Diffusion coefficient of an exclusion process with neighbour-dependent hopping

Each site of an infinite chain is empty (0) or holds a particle (1). Strings of adjacent sites change at these rates:
0100 ⇌ 0010: 4 both ways
0101 ⇌ 0011: 4 both ways
1100 ⇌ 1010: 4 both ways
1101 ⇌ 1011: 1 both ways
In equilibrium the sites are independent, and 0, 1 have probabilities 2/3, 1/3. Particles are conserved, so there is no gap: if nothing else is conserved, hydrodynamics predicts that a wave of small wave number k relaxes at the rate Dk². Bound the Green–Kubo coefficient D.

Bounds are rounded outwards (lower ones down, upper ones up). Percentages come from the printed bounds, and the one after “at least” is rounded down.

The density is 1/3, and the particle number's variance per site is χ = 2/9. By the Varadhan–Spohn formula, Dχ is the infimum of ΣPc(d + δG)². The sum is over the forward moves, of probability P, rate c and particle displacement d, and δG is the change in any weighted count G of local patterns. G = 0 gives Dχ ≤ (8/81)(4) + (4/81)(4) + (4/81)(4) + (2/81) = 22/27, so D ≤ 11/3.

Upper bounds. Let N count a pattern, with * for any site. Scaling one count optimally removes b²/A, where b = ΣPc·d·δG and A = ΣPc·δG². For G = N(1*11) − N(11*1), the flux Pc splits by (d, δG) as (1, −1): 1280/6561, (1, 0): 1094/2187, (1, 1): 80/729, (1, 2): 64/6561. The distinct gains from a pattern of up to 4 sites that contains no 0, alone or less its mirror image:
G | b | A | D ≤
N(1*11) | −8/243 | 128/729 | 3.639
N(1*11) − N(11*1) | −16/243 | 752/2187 | 3.610

Lower bounds. Take other reversible rates a, of either sign, on the same moves, such that forward minus backward rates in a window equal h(window less its last site) − h(window less its first). Then ΣPa·δG = 0 for every G, and Cauchy–Schwarz gives Dχ ≥ (ΣPad)²/Σ(Pa²/c).
With each rule padded to 4 sites, take a = 3 for 0100→0010, 2 for 0101→0011, 2 for 1100→1010, 1 for 1101→1011. Then h = 3[*1*] − [*11] + [1*1] − [11*], where brackets test a pattern. So Dχ ≥ (14/27)²/(28/81), and D ≥ 7/2.
With each rule padded to 6 sites, take a = 7 for 001000→000100, 8 for 001001→000101, 8 for 101000→100100, 9 for 101001→100101, 6 for 001010→000110, 5 for 001011→000111, 7 for 101010→100110, 6 for 101011→100111, 6 for 011000→010100, 7 for 011001→010101, 5 for 111000→110100, 6 for 111001→110101, 3 for 011010→010110, 2 for 011011→010111, 2 for 111010→110110, 1 for 111011→110111. Then h = 7[**1**] + [**1*1] − [**11*] − 2[**111] − [*1**1] + 2[*1*1*] + 2[*1*11] − [*11**] − 2[*111*] − [1**1*] + [1*1**] + 2[11*1*] − 2[111**]. So Dχ ≥ (38/27)²/(1828/729), and D ≥ 3.554.

Optimizing over all patterns, or all such rates, within a window:
sites | independent choices of a | D ≥ | D ≤ | seconds
2 | – | – | 3.667 | <0.01
3 | – | – | 3.667 | <0.01
4 | 2 | 3.500 | 3.6100 | <0.01
5 | – | – | 3.6072 | 0.01
6 | 4 | 3.555 | 3.60652 | 0.04
7 | – | – | 3.60642 | 0.1
8 | 10 | 3.6030 | 3.60641 | 0.6
10 | 32 | 3.60596 | – | 1

So 3.60596 ≤ D ≤ 3.60641, a width of 0.012% of the upper bound. The uncorrelated estimate G = 0 is too high by at least 1.6%. With the same rates at other densities (a on 8 sites, G on 7):
density | bound from G = 0 | D ≥ | D ≤
1/19 | 3.992 | 3.988 | 3.989
1/7 | 3.939 | 3.917 | 3.920
3/5 | 2.920 | 2.852 | 2.855
9/11 | 1.992 | 1.967 | 1.968